A sum of squares for seven Pauli strings on three qubits

Each site has a spin ½ with Pauli matrices X, Y, Z, and a string is a product of these. Enclose the lowest eigenvalue E₀ of
  (a) H = −Z₃ − X₁X₂ − X₁Y₂ − X₁X₃ − X₂X₃ + X₂Y₃ − X₁X₂X₃
  (b) H = 3Z₃ − X₁X₂ − 3X₁Y₂ + 3X₁X₃ + 2X₂X₃ − X₂Y₃ + 3X₁X₂X₃
  (c) H = 3Z₃ + 3X₁X₂ + 3X₁Y₂ + 3X₁X₃ − X₂X₃ + 3X₂Y₃ + 3X₁X₂X₃

Bounds are rounded outwards (lower ones down, upper ones up). Unless stated otherwise, percentages come from the rounded numbers as printed.

(a) Giving each term its own lowest eigenvalue, E₀ ≥ −7. The aim is to write the energy as a constant plus squares A†A, whose means cannot be negative. In A†A, two strings with real coefficients leave a cross term only if they commute, and a relative factor i reverses that. Take
  A₁ = 2X₁X₂X₃ + 3X₁ − 4X₃ − 2iY₃ + 2iX₁X₂Y₃
    A₁†A₁ = 37 + 12X₂X₃ − 24X₁X₂ + 24X₁X₂Z₃ − 24Z₃ − 24X₁X₃
  A₂ = 2Z₃ − 6X₁X₂ + 3X₁X₃ + 2X₃ + 2iZ₂ − 2X₁Y₃
    A₂†A₂ = 61 − 24X₁X₂Z₃ − 36X₂X₃ − 24X₁X₂X₃ − 24X₁Y₂ + 24X₂Y₃ + 12X₁
Let W = A₁†A₁ + A₂†A₂, and compare it with the energy term by term:
operator | coefficient in W | in 24H
Z₃ | −24 | −24
X₁X₂ | −24 | −24
X₁Y₂ | −24 | −24
X₁X₃ | −24 | −24
X₂X₃ | 12 − 36 = −24 | −24
X₂Y₃ | 24 | 24
X₁X₂X₃ | −24 | −24
X₁X₂Z₃ | 24 − 24 = 0 | 0
X₁ | 12 | 0
1 | 37 + 61 = 98 | 0
So 24H = W − 98 − 12X₁. As ⟨W⟩ ≥ 0 and no string's mean exceeds 1 in size, E₀ ≥ (−98 − 12)/24 = −55/12 ≥ −4.5834.

For an upper bound, take these blocks side by side (unnormalized, with Z = 1 on ↑):
  |↑⟩ + |↓⟩ on site 1, with ⟨X₁⟩ = 1
  (6 − 3i)|↑↑⟩ + (4 − 3i)|↑↓⟩ + 7|↓↑⟩ + (4 − 2i)|↓↓⟩ on sites 2 and 3, with ⟨X₂⟩ = 128/139, ⟨Y₂⟩ = 50/139, ⟨X₃⟩ = 122/139, ⟨Z₃⟩ = 49/139, ⟨X₂X₃⟩ = 116/139, ⟨X₂Y₃⟩ = −42/139
A term's mean is the product of its parts' means in the blocks. This gives ⟨H⟩ = −49/139 − 128/139 − 50/139 − 122/139 − 116/139 − 42/139 − 116/139 = −623/139 ≤ −4.4820.

Hence −4.5834 ≤ E₀ ≤ −4.4820, a gap of 2.3% of the trial energy's depth below the spectrum's mean (at 0). Numerically (uncertified) E₀ ≈ −4.4862, so the lower bound has 96% of the slack. Of the unrounded lower bound's slack in the ground state, in shares rounded to add up, the squares in turn hold 92%, 8%, and the leftover terms 0%.

(b) Term by term, E₀ ≥ −16. Take
  A₁ = 2 + 6X₂X₃ + 3X₁ − iZ₃ − iX₁Y₃ − 3iX₁Z₂X₃
    A₁†A₁ = 60 + 24X₂X₃ + 12X₁ + 36X₁X₂X₃ − 12X₂Y₃ + 12X₁X₂Z₃ − 36X₁Y₂
  A₂ = 3X₁X₂ + 4X₂X₃ + iX₁Y₃ − 3iX₂Y₃
    A₂†A₂ = 35 + 24X₁X₃ − 8X₁X₂Z₃ + 24Z₃ − 6X₁X₂
Let W = 2A₁†A₁ + 3A₂†A₂:
operator | in W | in 24H
Z₃ | 3·24 = 72 | 72
X₁X₂ | 3·(−6) = −18 | −24
X₁Y₂ | 2·(−36) = −72 | −72
X₁X₃ | 3·24 = 72 | 72
X₂X₃ | 2·24 = 48 | 48
X₂Y₃ | 2·(−12) = −24 | −24
X₁X₂X₃ | 2·36 = 72 | 72
X₁ | 2·12 = 24 | 0
X₁X₂Z₃ | 2·12 + 3·(−8) = 0 | 0
1 | 2·60 + 3·35 = 225 | 0
So 24H = W − 225 − 6X₁X₂ − 24X₁. Thus E₀ ≥ (−225 − 6 − 24)/24 = −85/8 = −10.625.

For an upper bound, take the state:
  (3 + i)|↑↑↑⟩ − 5|↑↑↓⟩ + (3 + 2i)|↑↓↑⟩ + (−4 − 3i)|↑↓↓⟩ + (3 + i)|↓↑↑⟩ − 5|↓↑↓⟩ + (3 + 2i)|↓↓↑⟩ + (−4 − 3i)|↓↓↓⟩ on sites 1, 2 and 3, with ⟨Z₃⟩ = −27/73, ⟨X₁X₂⟩ = 62/73, ⟨X₁Y₂⟩ = 36/73, ⟨X₁X₃⟩ = −66/73, ⟨X₂X₃⟩ = ⟨X₁X₂X₃⟩ = −60/73, ⟨X₂Y₃⟩ = 10/73
This gives ⟨H⟩ = 3·(−27/73) − 62/73 − 3·(36/73) + 3·(−66/73) + 2·(−60/73) − 10/73 + 3·(−60/73) = −759/73 ≤ −10.3972.

Hence −10.625 ≤ E₀ ≤ −10.3972, a gap of 2.2% of the trial energy's depth below the spectrum's mean (at 0). Numerically E₀ ≈ −10.4181, so the lower bound has 91% of the slack. The squares hold 26%, 55%, and the leftover terms 19%.

(c) Term by term, E₀ ≥ −19. Take
  A₁ = 3 + 5X₁Y₂ − 3iZ₂ + iX₁Z₂
    A₁†A₁ = 44 + 30X₁Y₂ + 30X₁X₂ − 10X₂ − 6X₁
  A₂ = 3X₁X₂ + 3X₁ − X₂ + 8X₃ − 3iY₃ + 3iX₂Z₃
    A₂†A₂ = 101 + 18X₂ − 6X₁ + 48X₁X₂X₃ − 6X₁X₂ + 48X₁X₃ − 16X₂X₃ + 48X₂Y₃ + 48Z₃
Let W = 8A₁†A₁ + 5A₂†A₂:
operator | in W | in 80H
Z₃ | 5·48 = 240 | 240
X₁X₂ | 8·30 + 5·(−6) = 210 | 240
X₁Y₂ | 8·30 = 240 | 240
X₁X₃ | 5·48 = 240 | 240
X₂X₃ | 5·(−16) = −80 | −80
X₂Y₃ | 5·48 = 240 | 240
X₁X₂X₃ | 5·48 = 240 | 240
X₂ | 8·(−10) + 5·18 = 10 | 0
X₁ | 8·(−6) + 5·(−6) = −78 | 0
1 | 8·44 + 5·101 = 857 | 0
So 80H = W − 857 + 30X₁X₂ − 10X₂ + 78X₁. Thus E₀ ≥ (−857 − 30 − 10 − 78)/80 = −195/16 = −12.1875.

For an upper bound, take the state:
  (3 + 2i)|↑↑↑⟩ + 6|↑↑↓⟩ + (3 + 3i)|↑↓↑⟩ + (5 + 3i)|↑↓↓⟩ + (−3 − 2i)|↓↑↑⟩ − 6|↓↑↓⟩ + (−3 − 3i)|↓↓↑⟩ + (−5 − 3i)|↓↓↓⟩ on sites 1, 2 and 3, with ⟨Z₃⟩ = −39/101, ⟨X₁X₂⟩ = −90/101, ⟨X₁Y₂⟩ = −42/101, ⟨X₁X₃⟩ = −84/101, ⟨X₂X₃⟩ = 78/101, ⟨X₂Y₃⟩ = −38/101, ⟨X₁X₂X₃⟩ = −78/101
This gives ⟨H⟩ = 3·(−39/101) + 3·(−90/101) + 3·(−42/101) + 3·(−84/101) − 78/101 + 3·(−38/101) + 3·(−78/101) = −1191/101 ≤ −11.7920.

Hence −12.1875 ≤ E₀ ≤ −11.7920, a gap of 3.4% of the trial energy's depth below the spectrum's mean (at 0). Numerically E₀ ≈ −11.8143, so the lower bound has 94% of the slack. The squares hold 44%, 44%, and the leftover terms 12%.